Four protons and four neutrons in the 0h11/2 shell with a delta force: bounds on the lowest T = 0 level

Four protons and four neutrons occupy one j = 11/2 orbit, a finite basis of 24 states. In MeV,
H = −2 n₀ − 2.04 n₁ − 0.49 n₂ − 0.85 n₃ − 0.26 n₄ − 0.64 n₅ − 0.16 n₆ − 0.61 n₇ − 0.11 n₈ − 0.71 n₉ − 0.06 n₁₀ − 1.32 n₁₁,
where n_J counts the pairs of angular momentum J = 0, …, 11 (isospin 1 for even J, 0 for odd). The pair energies are those of an attractive contact force whose spin-triplet strength is 2 times its singlet strength, scaled and rounded. Bound E, the lowest of the 3,199 levels with isospin T = 0 and any total spin I.

Bounds are rounded outwards (lower ones down, upper ones up), and the certificate's collected terms down. Gaps and percentages come from the printed numbers.

⟨H⟩ depends only on the mean n_J ≥ 0, so minimizing it under any conditions that every state obeys bounds E from below. There are 8·7/2 = 28 pairs, so E ≥ 28·(−2.04) = −57.12. Written as a sum over pairs, T² fixes Y = n₀ + n₂ + n₄ + n₆ + n₈ + n₁₀ at T(T + 1)/2 + 3·8·6/8 = 18. These sum rules give −56.40, at n₀ = 18 and n₁ = 10.

The square of the rank-k multipole operator (k = 1, …, 11) can't be negative. Recoupled into pairs, it is G_k = 8 + 2 Σ R_k(J) n_J ≥ 0, with R_k(J) = −12(−1)^J{11/2 11/2 J; 11/2 11/2 k} (a 6j symbol). The isovector one (k ≥ 1) is G′_k = 24 + 2 (Σ_(J even) − 3 Σ_(J odd)) R_k(J) n_J ≥ 0. The SO(5) quasi-spin Casimir gives n₀ = [(8 − v)(22 − v)/4 + t(t + 1)]/12 at seniority v and reduced isospin t. State counting allows (v, t) = (0, 0), (2, 1), (4, 2), (4, 0), (6, 1) and (8, 0), with n₀ = 11/3, 8/3, 2, 3/2, 5/6 and 0, so n₀ ≤ 11/3.

Of these 23 inequalities the minimum violates nine. Each step imposes the violated one that raises the bound most. Only the closest runners-up are named, and bounds come from the unrounded minima.
1. G₅ = 8 − (14586 n₀ + 8466 n₁ − 102 n₂ − 5950 n₃ − 5695 n₄ − 307 n₅ + 4953 n₆ + 4269 n₇ − 2445 n₈ − 5625 n₉ + 4851 n₁₀ − 1089 n₁₁)/7293 is −39.6 there. Imposing G₅ ≥ 0 gives E ≥ −32.62, at n₀ ≈ 8.47, n₄ ≈ 9.53 and n₁₁ = 10. In its place, n₀ ≤ 11/3 would give −34.76, G₃ (which was −45) would give −36.08 and G′₁₁ (which was −63) would give −37.88.
2. G₇ = 8 − (461890 n₀ + 100130 n₁ − 204782 n₂ − 132430 n₃ + 127585 n₄ + 135185 n₅ − 114855 n₆ − 107031 n₇ + 182055 n₈ − 102985 n₉ + 27775 n₁₀ − 3025 n₁₁)/230945 is −14.1 there. Imposing G₇ ≥ 0 gives E ≥ −30.71, at n₀ ≈ 6.36, n₂ ≈ 7.65, n₄ ≈ 3.99 and n₁₁ = 10. In its place, G₁ (which was −5.7) would give −31.02, n₀ ≤ 11/3 would give −31.54 and G₉ (which was −10) would give −31.91.
3. G₁ = 8 − (286 n₀ + 278 n₁ + 262 n₂ + 238 n₃ + 206 n₄ + 166 n₅ + 118 n₆ + 62 n₇ − 2 n₈ − 74 n₉ − 154 n₁₀ − 242 n₁₁)/143 is −7.56 there. Imposing G₁ ≥ 0 gives E ≥ −28.59, at n₀ ≈ 5.57, n₂ ≈ 7.61, n₈ ≈ 4.74, n₁₀ ≈ 0.0826 and n₁₁ = 10. In its place, G₃ (which was −4.2) would give −29.44.
4. G′₁ = 24 − (286 n₀ − 834 n₁ + 262 n₂ − 714 n₃ + 206 n₄ − 498 n₅ + 118 n₆ − 186 n₇ − 2 n₈ + 222 n₉ − 154 n₁₀ + 726 n₁₁)/143 is −51.7 there. Imposing G′₁ ≥ 0 gives E ≥ −24.71, at n₀ ≈ 2.69, n₁ = 231/65, n₂ ≈ 5.36, n₈ ≈ 7.08, n₁₀ ≈ 2.88 and n₁₁ = 419/65. In its place, G₁₁ (which was −12) would give −25.29.
5. G₃ = 8 − (6006 n₀ + 4998 n₁ + 3198 n₂ + 1006 n₃ − 1058 n₄ − 2450 n₅ − 2730 n₆ − 1722 n₇ + 294 n₈ + 2358 n₉ + 2574 n₁₀ − 2178 n₁₁)/3003 is −7.5 there. Imposing G₃ ≥ 0 gives E ≥ −23.44, at n₀ = 23/10, n₁ = 231/65, n₂ ≈ 3.25, n₆ ≈ 3.32, n₈ ≈ 8.04, n₁₀ ≈ 1.09 and n₁₁ = 419/65. In its place, G′₂ (which was −13) would give −24.24.
6. G′₂ = 24 + (10010 n₀ − 27510 n₁ + 7562 n₂ − 15990 n₃ + 2690 n₄ + 210 n₅ − 2590 n₆ + 13314 n₇ − 5110 n₈ + 12090 n₉ − 550 n₁₀ − 18150 n₁₁)/5005 is −19 there. Imposing G′₂ ≥ 0 gives E ≥ −22.81, at n₀ ≈ 4.66, n₂ ≈ 0.587, n₃ ≈ 3.83, n₄ ≈ 3.97, n₆ ≈ 2.81, n₉ ≈ 0.0648, n₁₀ ≈ 5.97 and n₁₁ ≈ 6.11. In its place, G′₁₁ (which was −2.8) would give −23.20.
7. G₉ = 8 − (646646 n₀ − 167314 n₁ − 260338 n₂ + 253878 n₃ + 35853 n₄ − 249375 n₅ + 250705 n₆ − 144179 n₇ + 53767 n₈ − 12973 n₉ + 1859 n₁₀ − 121 n₁₁)/323323 is −6.50 there. Imposing G₉ ≥ 0 gives E ≥ −22.61, at n₀ ≈ 3.401, n₁ ≈ 1.675, n₂ ≈ 1.159, n₃ ≈ 1.546, n₄ ≈ 5.526, n₆ ≈ 1.913, n₇ ≈ 0.7725, n₁₀ ≈ 6.002 and n₁₁ ≈ 6.006. In its place, n₀ ≤ 11/3 would give −22.65.
Now all 23 hold. For a certificate, subtract the conditions with rounded multipliers, collect terms, and give all 28 pairs the lowest coefficient:
H ≥ H − 0.2533 G₅ − 0.2311 G₇ − 0.2132 G₁ − 0.1131 G′₁ − 0.2497 G₃ − 0.08716 G′₂ − 0.03113 G₉ − 1.021 (Y − 18)
≥ 5.7443 − 1.0123 n₀ − 1.0124 n₁ − 1.0125 n₂ − 1.0125 n₃ − 1.0125 n₄ − 0.8932 n₅ − 1.0125 n₆ − 1.0125 n₇ − 0.9197 n₈ − 0.9589 n₉ − 1.0124 n₁₀ − 1.0125 n₁₁
≥ 5.7443 − 28·1.0125 ≥ −22.61.
Leaving out one group at a time, the linear program falls to −24.91 without the G′_k and to −24.25 without the odd-rank G_k, and can spare seniority or the even-rank G_k.

Trial states in this sector bound E from above. The one of seniority 0, with n_J ≈ 3.67, 0.38, 1.10, 0.90, 1.98, 1.41, 2.87, 1.92, 3.75, 2.44, 4.63, 2.95, gives E ≤ −18.78. The best T = 0 vector in 11,483 determinants (0.3 s), with n_J ≈ 3.08, 1.06, 1.96, 0.80, 2.59, 0.99, 2.80, 1.21, 3.11, 1.74, 4.46, 4.20, gives E ≤ −19.84. The best vector's excess of 2.77 MeV over −22.61 comes from the certificate's terms (multiplier times value in the unrounded state), led by 0.08716·13.3 for G′₂ (42%), 0.1131·4.22 for G′₁ (17%), 0.2311·1.38 for G₇ (12%), 0.0928·3.11 for n₈ (10%) and 0.2533·0.787 for G₅ (7%).

For O of the form a†a†a† (T1) or a†a†a (T2), the three-body terms of O†O + OO† ≥ 0 cancel, which leaves 61 matrix conditions on the n_J, of size ≤ 12. Step 7 violates 25, above all T2 at rank 7/2 and isospin 1/2. That one implies −35 n₀ − 65 n₁ + 58 n₂ − 8 n₃ + 22 n₄ + 34 n₅ − 4 n₆ + 38 n₇ + 2 n₈ + 67 n₉ − 5 n₁₀ − 22 n₁₁ ≥ 0, where step 7 has −192, and this cut alone gives −21.55. With all 61, a minimum (uncertified) has n_J ≈ 2.96, 1.15, 2.13, 0.83, 2.85, 0.98, 2.72, 1.05, 2.71, 1.55, 4.64, 4.45.
conditions | E ≥ | gap | time
sum rules | −56.40 | 499% | <1 ms
linear program | −22.61 | 38% | 5 ms
+ T1 | −22.61 | 38% | 30 ms
+ T2 | −20.00 | 2.2% | 90 ms
Gaps to the upper bound are shares of the 7.32 MeV of binding below −12.52, the mean energy of all T = 0 states. So −20.00 ≤ E ≤ −19.84 MeV, with the lower bound from the T2 row, whose own certificate isn't printed.

With four protons, other numbers of neutrons and the least isospin that each allows, the two lower bounds and the upper one are:
neutrons | levels | linear program | + T1, T2 | E ≤
2 | 1,170 | −14.06 | −12.48 | −12.06
3 | 2,665 | −18.49 | −16.34 | −14.91
4 | 3,199 | −22.61 | −20.00 | −19.84
5 | 8,364 | −26.12 | −23.36 | −21.92
6 | 12,542 | −29.70 | −26.52 | −26.11
The second difference E(3) + E(5) − 2E(4) is therefore between −0.02 and 3.17 MeV. Its sign is left open.